A spin-6 Bose gas with collision energies 7, 1, 6, 0, 0, 4, 5: bounds for all particle numbers

N bosons of spin f = 6 share one spatial mode, so each has 13 states. With n_F the number of pairs of total spin F = 0, 2, 4, 6, 8, 10, 12,
H = 7 n₀ + n₂ + 6 n₄ + 4 n₁₀ + 5 n₁₂.
Bound the ground-state energy E_N for every N, and the energy per pair e = lim 2E_N/N².

Bounds are rounded outwards (lower ones down, upper ones up), and the certificate's constant and x_F terms down. Gaps and percentages come from the printed numbers, and pair fractions are rounded to sum to 1.

The energy per pair is linear in the fractions x_F of pairs with each F, and any condensate bounds it from above. In one Zeeman state the x_F are squared Clebsch–Gordan coefficients, and the energies are about 5 for |6⟩, 4.522 for |5⟩, 3.057 for |4⟩, 2.598 for |3⟩, 3.586 for |2⟩, 3.107 for |1⟩ and 3.495 for |0⟩. The lowest has x = (0, 0, 0, 84/323, 24/133, 1485/7429, 1100/3059). Among all superpositions of two Zeeman states, the following have the two lowest interior minima. The state √p |5⟩ + √(1 − p) |−4⟩ has at most (104/23) p² + (9350/3059) (1 − p)² + 1.33173 p(1 − p), which is at most 2.1416 at p = 0.383. The state √p |6⟩ + √(1 − p) |−3⟩ has at most 5 p² + 2.59755 (1 − p)² + 2.43507 p(1 − p), which is at most 2.2287 at p = 0.267. Varying all 13 amplitudes gives e ≤ 2.0423, with x ≈ (0, 0.144, 0.002, 0.126, 0.307, 0.217, 0.204).

For k = 1, …, 12, the rank-k multipole's square, N + 2 Σ R_k(F) n_F with the 6j symbol R_k(F) = 13{6 6 F; 6 6 k}, isn't negative. So G_k = Σ R_k(F) x_F ≥ −1/(N − 1), which tends to 0. Minimizing over the x_F under such conditions bounds e from below. Start from e ≥ 0 at x₆ = 1, and each time impose the violated one that gains most. Only the closest runners-up are named, and bounds come from the unrounded minima.
1. G₅ = (−5236 x₀ − 578 x₂ + 2320 x₄ − 903 x₆ − 930 x₈ + 1749 x₁₀ + 484 x₁₂)/5236 is −0.172 there. Imposing G₅ ≥ 0 gives e ≥ 1.3619, at x₆ = 583/884 and x₁₀ = 301/884. In its place, G₁ (which was −0.50) would give 0.7142, G₂ (which was −0.14) would give 0.1470 and G₄ (which was −0.27) would give no gain.
2. G₂ = (770 x₀ + 609 x₂ + 280 x₄ − 105 x₆ − 370 x₈ − 275 x₁₀ + 484 x₁₂)/770 is −11/52 there. Imposing G₂ ≥ 0 gives e ≥ 1.4749, at x₂ ≈ 0.222, x₆ ≈ 0.465 and x₁₀ ≈ 0.313. In its place, G₁ (which was −0.22) would give 1.3869, G₄ (which was −0.19) would give 1.3743 and G₈ (which was −0.18) would give 1.3720.
3. G₁ = (−42 x₀ − 39 x₂ − 32 x₄ − 21 x₆ − 6 x₈ + 13 x₁₀ + 36 x₁₂)/42 is −0.34 there. Imposing G₁ ≥ 0 gives e ≥ 2.0318, at x₂ ≈ 0.1894, x₈ ≈ 0.3979, x₁₀ ≈ 0.2211 and x₁₂ ≈ 0.1916. In its place, G₈ (which was −0.22) would give 1.5535.
4. G₃ = (−308 x₀ − 184 x₂ + 19 x₄ + 140 x₆ + 58 x₈ − 132 x₁₀ + 121 x₁₂)/308 is −0.0577 there. Imposing G₃ ≥ 0 gives e ≥ 2.0372, at x₂ ≈ 0.154, x₆ ≈ 0.102, x₈ ≈ 0.323, x₁₀ ≈ 0.220 and x₁₂ ≈ 0.201. In its place, G₆ (which was −0.061) would give 2.0367.
All 12 now hold. As Σ x_F = 1,
7 x₀ + x₂ + 6 x₄ + 4 x₁₀ + 5 x₁₂ ≥ 2.03721 + 6.119 G₅ + 1.5295 G₂ + 1.6321 G₁ + 0.093716 G₃ + 11.2781 x₀ + 1.93308 x₄,
so for every N, 2.03721 N(N − 1) − 9.374316 N ≤ 2E_N ≤ 2.0423 N(N − 1). This certificate is rounded.

Unrounded, the best condensate has, for k ≤ 8, G₁ ≈ 0, G₂ ≈ 0, G₃ ≈ 0.016, G₄ ≈ 0.16, G₅ ≈ 0, G₆ ≈ 0.020, G₇ ≈ 0.13, G₈ ≈ 0.033. With its energy rounded up to 2.0423, the excess of 0.00509 over 2.03721 comes from the certificate's terms (multiplier times value in the unrounded state), led by 1.93308·0.00176 for x₄ (67%) and 0.093716·0.0162 for G₃ (30%). The other 3% is rounding.

Any q of the bosons have at least the q-particle ground energy, so that energy per pair also bounds e. It can be taken for the plain H, or after subtracting the best multiples of the G_k.
q | levels | e ≥, plain | e ≥, with G_k | gap | time
2 | 7 | 0.0000 | 2.0372 | 0.52% | 2 ms
3 | 25 | 0.0000 | 2.0372 | 0.52% | 0.1 s
4 | 86 | 0.4997 | 2.0372 | 0.52% | 0.4 s
6 | 676 | 1.3211 | 2.0372 | 0.52% | 7 s
Gaps are shares of 275/91 − 2.0423, the gain over the mean pair energy. So 2.0372 ≤ e ≤ 2.0423. With the energy capped at that upper bound, the linear program proves that the optimal condensate has x₀ ≤ 0.001 and a spin per boson, √(42 G₁), of at most 0.36.

At finite N, the bounds on E_N are:
N | ≥ (same certificate) | ≥ (linear program at this N) | ≤ (diagonalization) | ≤ (condensate)
4 | −6.6 | 0.0 | 3.0 | 12.3
5 | −3.1 | 2.7 | 11.5 | 20.5
6 | 2.4 | 7.7 | 19.9 | 30.7
8 | 19.5 | 22.1 | 41.3 | 57.2
9 | 31.1 | 32.2 | 57.5 | 73.6